Bounds on the hydrogen-migration energies of HSiN

HSiN lies in the yz plane, with z pointing from Si to N and H on the +y side. The geometries, and the symmetries whose lowest states are wanted, are (each labelled in its own group):
∠HSiN | Si–H | Si–N | state | configuration
50° | 1.63 Å | 1.60 Å | ¹A′ in Cs | 6a′² 7a′² 8a′² 2a″² 9a′²
70° | 1.55 Å | 1.61 Å | ¹A′ in Cs | 6a′² 7a′² 8a′² 2a″² 9a′²
90° | 1.51 Å | 1.62 Å | ¹A′ in Cs | 6a′² 7a′² 8a′² 2a″² 9a′²
180° | 1.49 Å | 1.57 Å | ¹A₁ in C₂v | 5σ² 6σ² 7σ² 2π⁴

At each geometry Ĥ is the Coulomb Hamiltonian of 10 electrons (12 more are frozen) in 9 orbitals: the highest occupied orbitals of restricted Hartree–Fock in cc-pVTZ, and the virtual combinations that complete the STO-3G space by largest overlap. Its rounded integrals define a finite-basis problem, not the continuum one. Bound the energy differences, in mEh, from k Lanczos steps on each Hartree–Fock (HF) determinant. Bounds are rounded outwards. Widths are taken from the printed bounds; other table entries, intermediate steps and diagnostics use unrounded values.

As exceptions, Ritz differences, bounds on differences and percentages based on them come from bounds that are already rounded. The percentage after “at least” is rounded down.

Count each spectrum from its own HF energy (−343.828 Eh at 180°), so that the first Lanczos element is a₁ = 0. Later diagonal elements are a_k, and off-diagonal ones b_k. β is the second level rounded down, proved by an untimed Cholesky factorization of the whole matrix with its lowest state lifted. Percentages are the largest uncertified weights of excitations.
∠HSiN | HF energy | states | second level | β | largest part of b₁² | b₁ | a₂ | b₂
50° | −59.84714 | 2744 | 73% 9a′ → 10a′ | 139 | 9.2% 8a′ 2a″ → 3a″ 10a′ | 378.31 | 1606.89 | 785.31
70° | −19.181 | 2744 | 56% 9a′ → 10a′ | 48 | 6.8% 6a′² → 10a′² | 346.43 | 1495.46 | 775.70
90° | −7.91233 | 2744 | 41% 9a′ → 10a′ | 24 | 7.8% 6a′² → 10a′² | 335.69 | 1471.66 | 766.15
180° | 0 | 1436 | 91% 2π → 3π | 134 | 33% 2π² → 3π² | 436.50 | 1607.06 | 882.64

The lowest Ritz value U is an upper bound, and Temple's U − σ²/(β − U) a lower one. Lehmann's, the best from the same moments, is the lowest level after adding the diagonal element that makes β an eigenvalue. Take k = 2. At 50°, U = 1606.89/2 − √(1606.89²/4 + 378.31²) ≈ −84.61, with the residual σ = 785.31×84.61/√(378.31² + 84.61²) = 171.40, so Temple gives −84.61 − 171.40²/223.61 ≈ −216.0. Lehmann's extra element is 139 + 785.31²/(1606.89 − 139 + 378.31²/139) = 385.9, which gives −194.1. At 90°, U = 1471.66/2 − √(1471.66²/4 + 335.69²) ≈ −72.96, with the residual σ = 766.15×72.96/√(335.69² + 72.96²) = 162.72, so Temple gives −72.96 − 162.72²/96.96 ≈ −346.1. Lehmann's extra element is 24 + 766.15²/(1471.66 − 24 + 335.69²/24) = 119.6, which gives −300.6.

To enclose the difference between 90° and 50° (uncertified, 48.30), start from that of the HF energies, add a bound on the first one's correlation energy, and subtract the opposite bound on the second's. The correlation energies shown use Lehmann's bound:
k | ms | correlation, 50° | correlation, 90° | Ritz difference (no bound) | Temple | Lehmann | width/difference
1 | 9 | [−1029.7, 0] | [−4695.4, 0] | 51.9 | [−4643.5, 1081.7] | [−4643.5, 1081.7] | 120
2 | 19 | [−194.1, −84.6] | [−300.6, −72.9] | 63.6 | [−209.6, 195.1] | [−164.1, 173.2] | 7.0
3 | 28 | [−123.3, −97.0] | [−151.7, −86.4] | 62.53 | [−35.7, 99.1] | [−2.8, 88.9] | 1.9
4 | 37 | [−109.3, −100.3] | [−124.2, −92.3] | 59.93 | [−11.1, 74.9] | [28.0, 69.0] | 0.85
6 | 55 | [−104.3, −102.2] | [−112.3, −101.0] | 53.13 | [6.5, 58.6] | [41.8, 55.3] | 0.28
8 | 73 | [−103.47, −102.90] | [−109.4, −104.9] | 49.93 | [25.63, 51.78] | [45.43, 50.51] | 0.11
10 | 91 | [−103.30, −103.16] | [−107.8, −106.1] | 48.99 | [43.79, 49.41] | [47.29, 49.14] | 0.038
12 | 110 | [−103.237, −103.213] | [−107.12, −106.59] | 48.56 | [46.747, 48.609] | [48.027, 48.582] | 0.011
16 | 150 | [−103.222, −103.220] | [−106.874, −106.806] | 48.35 | [48.033, 48.352] | [48.280, 48.351] | 0.0015

Against the uncertified −103.22 and −106.85, the printed upper bounds at k = 4 are off by 2.92 and 14.55, which cancel to 11.63 in their difference. In the enclosure they add, along with Lehmann's 6.08 and 17.35, to 40.9 before its own rounding. The first row to prove that 90° lies above 50° is k = 4. Correlation within this space lowers the difference by at least 6.9%.

∠HSiN | largest weights (uncertified) | correlation, k = 16 | above 50° | kJ/mol | CCSD(T), kJ/mol
50° | 91% RHF and 1.1% 2a″² → 3a″² | [−103.222, −103.220] | 0 | 0 | 0
70° | 86% RHF and 1.9% 2a″ 9a′ → 10a′ 3a″ | [−103.316, −103.293] | [40.570, 40.596] | [106.51, 106.59] | 110.4
90° | 80% RHF and 4.8% 9a′ → 10a′ | [−106.874, −106.806] | [48.280, 48.351] | [126.75, 126.95] | 126.6
180° | 88% RHF and 5.0% 2π² → 3π² | [−140.137, −140.136] | [22.930, 22.934] | [60.20, 60.22] | 79.2

No other symmetry of the same spin in this space falls below these bounds. So in this model any path from 50° through the 90° geometry climbs at least 126.75 kJ/mol; other paths are not bounded. The last column, uncertified, correlates the valence electrons in all of cc-pVTZ. It agrees to 1% for 90°.